A local average in the spin-1 Ising ferromagnet in a field on the square lattice

The infinite square lattice has a site at each integer (x,y). Bonds join sites that differ by (1,0) or (0,1). Each site has a spin σ = +1, 0 or −1. The Boltzmann weight has a factor (4/3)^(σᵢσⱼ) for each bond and (4/3)^σᵢ for each site. Bound ⟨σᵢ⟩ on site (0,0), averaged over the lattice's symmetries, in any periodic Gibbs state.

Bounds are rounded outwards (lower ones down, upper ones up), and the gaps between them come from the printed numbers.

Averaging over lattice symmetries keeps a state Gibbs. In a Gibbs state any finite set of free sites has Boltzmann probabilities given its boundary (the Dobrushin–Lanford–Ruelle equations), but the boundary's distribution is unknown. So any quantity's average lies between its least and greatest conditional mean, and terms that average to zero by symmetry may be added to it first. The tables give these conditional means, with one boundary state for each distinct row of means, and in each ⟨X⟩ is the wanted average.

Let site 0 = (0,0) be free, with the boundary 1 = (1,0), 2 = (−1,0), 3 = (0,1), 4 = (0,−1). Take X = σ₀, Y = (σ₁ + σ₂ + σ₃ + σ₄)/4, V = σ₀² and W = (σ₁² + σ₂² + σ₃² + σ₄²)/4. By symmetry ⟨X⟩ = ⟨Y⟩ and ⟨V⟩ = ⟨W⟩.
boundary | odds +:0:− | X | Y | V | W | X + (16/9)(X − Y) − (9/28)(V − W) | X + (X − Y)
++++ | 1048576:248832:59049 | 0.7295 | 1 | 0.8166 | 1 | 0.308 | 0.459
+++0 | 65536:20736:6561 | 0.6353 | 3/4 | 0.7766 | 3/4 | 0.423 | 0.521
+++− | 4096:1728:729 | 0.51381 | 1/2 | 0.73630 | 1 | 0.623 | 0.52762
++00 | 4096:1728:729 | 0.51381 | 1/2 | 0.73630 | 1/2 | 0.462 | 0.52762
++0− | 256:144:81 | 175/481 | 1/4 | 337/481 | 3/4 | 0.582 | 0.478
++−− | 16:12:9 | 7/37 | 0 | 25/37 | 1 | 0.630 | 0.378
+000 | 256:144:81 | 175/481 | 1/4 | 337/481 | 1/4 | 0.421 | 0.478
+00− | 16:12:9 | 7/37 | 0 | 25/37 | 1/2 | 0.469 | 0.378
+0−− | 1:1:1 | 0 | −1/4 | 2/3 | 3/4 | 0.471 | 0.250
+−−− | 9:12:16 | −7/37 | −1/2 | 25/37 | 1 | 0.468 | 0.122
0000 | 16:12:9 | 7/37 | 0 | 25/37 | 0 | 0.308 | 0.378
000− | 1:1:1 | 0 | −1/4 | 2/3 | 1/4 | 0.311 | 0.250
00−− | 9:12:16 | −7/37 | −1/2 | 25/37 | 1/2 | 0.306896 | 0.122
0−−− | 81:144:256 | −0.3638 | −3/4 | 337/481 | 3/4 | 0.339 | 0.022
−−−− | 729:1728:4096 | −0.514 | −1 | 0.736 | 1 | 0.435 | −0.028
X + (16/9)(X − Y) − (9/28)(V − W) is least at 00−−, so ⟨X⟩ ≥ 0.3068. X + (X − Y) is greatest at +++− and ++00, so ⟨X⟩ ≤ 0.5277.

Using every such identity gives a linear program for the boundary states' probabilities. Each row below adds one set of free sites, which replaces any that it contains. Gaps are relative to |⟨σᵢ⟩|, which is 0.462 at the last row's midpoint.
region added | unknowns | ⟨σᵢ⟩ ≥ | ⟨σᵢ⟩ ≤ | gap | time
each single site | 21 | 0.335 | 0.527 | 42% | <0.01 s
(0,0), (0,1) | 216 | 0.430 | 0.483 | 11% | 0.03 s
(0,0), (1,0), (0,1) | 1,134 | 0.451 | 0.472 | 4.5% | 3 s
(0,0), (1,0), (0,1), (1,1) | 873 | 0.451 | 0.472 | 4.5% | 2 s

In row 2, the range is [−0.424, 0.700] from one region and its own symmetries alone, [0.352, 0.510] with identities between single sites and [0.430, 0.486] with those between pairs. Using translations as the only lattice symmetry gives [0.407, 0.489]. The largest shifts, in total variation, that each neighbour alone can cause in a site's distribution sum to as much as 4×287/1443 ≈ 0.796, so Dobrushin's criterion proves the Gibbs state unique. With the weight (4/3)^(σᵢσⱼ) changed to w^(σᵢσⱼ), row 2 gives [0.245, 0.247] at w = 11/10, [0.316, 0.328] at w = 6/5, [0.686, 0.826] at w = 5/3 and [−0.950, 0.978] at w = 5/2.